Certifying the spin gap of the anion of 2,2′-bipyridine in the Pariser–Parr–Pople model

The neutral parent is C₁₀H₈N₂, with the SMILES c1ccc(-c2ccccn2)nc1. Its 12 heavy atoms, numbered in that order, have one π orbital each, and the 13 bonds are 1–2–…–10, 11–12, 1–12, 4–11 and 5–10. The Hamiltonian is H = −t Σ hᵢⱼ + Σ εᵢnᵢ + U Σ nᵢ↑nᵢ↓ + Σ Vᵢⱼ(nᵢ − 1)(nⱼ − 1), where hᵢⱼ = Σσ (c†ᵢσ cⱼσ + h.c.) hops along a bond. Here t = 2.4 eV and U = 11.13 eV. The site energy εᵢ is −2 eV on nitrogens 10 and 11, and 0 elsewhere. The geometry is idealized as flat, with bonds of 1.4 Å, regular rings and radial bonds from the rings; 3–4–5–6 is trans. The last sum has each pair of atoms once. At r Å apart, Vᵢⱼ is the Mataga–Nishimoto form U/(1 + Ur/14.4) rounded to 0.01 eV, which at the shortest distances gives 5.35 eV at 1.40 Å, 3.87 eV at 2.425 Å and 3.52 eV at 2.80 Å.

For 13 π electrons in this finite lattice model, E(S) is the lowest energy with total spin S. Which spin lies lowest, and by how much?

Bounds are rounded outwards (lower ones down, upper ones up). Gaps and percentages come from the rounded numbers.

The Hückel levels are −5.942, −5.018, −3.203, −3.033, −2.912, −1.879, 1.179, 1.964, 2.130, 3.154, 4.348 and 5.212 eV, so 13 free electrons leave an open shell, with one in the orbital at 1.179 eV. Atom by atom, the frontier orbital is (0.31, −0.28, −0.17, 0.37, 0.37, −0.17, −0.28, 0.31, 0.13, −0.38, −0.38, 0.13) at 1.179 eV. The table has the first four of the six possible spins.

S | multiplets | free electrons | E(S) ≤ (Lanczos vector)
1/2 | 339,768 | −42.80 | −19.464
3/2 | 283,140 | −38.95 | −16.505
5/2 | 94,380 | −33.91 | −13.374
7/2 | 13,728 | −27.72 | −9.410

The trial states suggest Δ = E(3/2) − E(1/2) ≈ 2.959 eV, but a positive lower bound on Δ needs a lower bound on E(3/2) above −19.464 eV. We minimize ⟨H⟩ over moments for which ⟨A†B⟩ is a positive semidefinite matrix, and verify the dual solution in interval arithmetic. The sector enters as ⟨A†Z⟩ = 0 for Z = Σnᵢ − 13 and the total Sᶻ − S and S⁺, which annihilate a multiplet's top state. Moments are averaged over the symmetry (1↔8, 2↔7, 3↔6, 4↔5, 9↔12, 10↔11). Rung 0 draws A and B from 1, cᵢσ, nᵢ, nᵢ↑nᵢ↓, cᵢ↑cᵢ↓ and the spins Sᵢ, and each later rung adds a family, all together with adjoints, spin-rotated images and i ↔ j.

rung | added | moments | seconds | E(1/2) ≥ | E(3/2) ≥ | Δ ≥ | Δ ≤
0 | – | 468 and 468 | 0.9 | −32.432 | −28.468 | −9.004 | 15.927
1 | nᵢ↓cᵢ↑ on the 12 atoms | 672 and 672 | 1.4 | −24.321 | −21.892 | −2.428 | 7.816
2 | c†ᵢσ cⱼσ′ and cᵢσ cⱼσ′ on the 13 bonds | 1974 and 1974 | 21 | −21.925 | −19.559 | −0.095 | 5.420
3 | Sᶻᵢcⱼ↑ + S⁻ᵢcⱼ↓ on the 13 bonds | 2754 and 2754 | 34 | −21.203 | −18.757 | 0.707 | 4.698
4 | nᵢcⱼ↑ on the 13 bonds | 4062 and 4062 | 100 | −20.910 | −18.379 | 1.085 | 4.405

Rung 3 is the first to prove Δ > 0, and the last bracket is 112% as wide as the expected gap. For the other spins, rung 1 without the condition on S⁺ gives E(S) ≥ −18.172 eV for all S ≥ 5/2. So the ground state is a doublet, and these bounds put every other spin at least 1.085 eV higher. The differences of each rung's two lower bounds, 2.429, 2.366, 2.446 and 2.531 eV from rung 1 on, are only estimates. At rung 2, a rotation-invariant mixture with only ⟨S²⟩ ≥ 15/4 has 848 moments and gives E(3/2) ≥ −22.004 eV, a loss of 2.445 eV. Keeping Sᶻ = 3/2 but dropping the condition on S⁺ gives −19.564 eV, a loss of 0.005 eV.

Some uncertified moments at rung 4, beside the symmetry-averaged trial states', are:

moment | S = 1/2, optimum | S = 1/2, trial | S = 3/2, optimum | S = 3/2, trial
⟨Sᶻ₁⟩ | 0.054 | 0.088 | 0.120 | 0.102
⟨Sᶻ₂⟩ | 0.035 | 0.012 | 0.110 | 0.088
⟨Sᶻ₃⟩ | 0.037 | 0.018 | 0.167 | 0.190
⟨Sᶻ₄⟩ | 0.046 | 0.071 | 0.093 | 0.088
⟨Sᶻ₉⟩ | 0.019 | −0.037 | 0.125 | 0.135
⟨Sᶻ₁₀⟩ | 0.059 | 0.098 | 0.135 | 0.147
⟨h₁₂⟩ | 1.092 | 1.019 | 1.059 | 1.123
⟨h₁,₁₂⟩ | 1.198 | 1.272 | 1.037 | 1.027
⟨h₂₃⟩ | 1.232 | 1.378 | 1.011 | 0.988
⟨h₃₄⟩ | 1.038 | 0.959 | 0.885 | 0.773
⟨h₄₅⟩ | 0.857 | 1.003 | 0.927 | 1.052
⟨h₄,₁₁⟩ | 1.013 | 0.931 | 0.945 | 0.959
⟨h₉,₁₀⟩ | 1.161 | 1.188 | 1.001 | 0.923
electrons per orbital at −1.879 | 1.872 | 1.903 | 1.426 | 1.378
electrons per orbital at 1.179 | 0.693 | 0.993 | 0.790 | 0.981
electrons per orbital at 1.964 | 0.273 | 0.121 | 0.543 | 0.384
electrons per orbital at 2.130 | 0.294 | 0.140 | 0.590 | 0.658
electrons per orbital at 3.154 | 0.145 | 0.089 | 0.232 | 0.166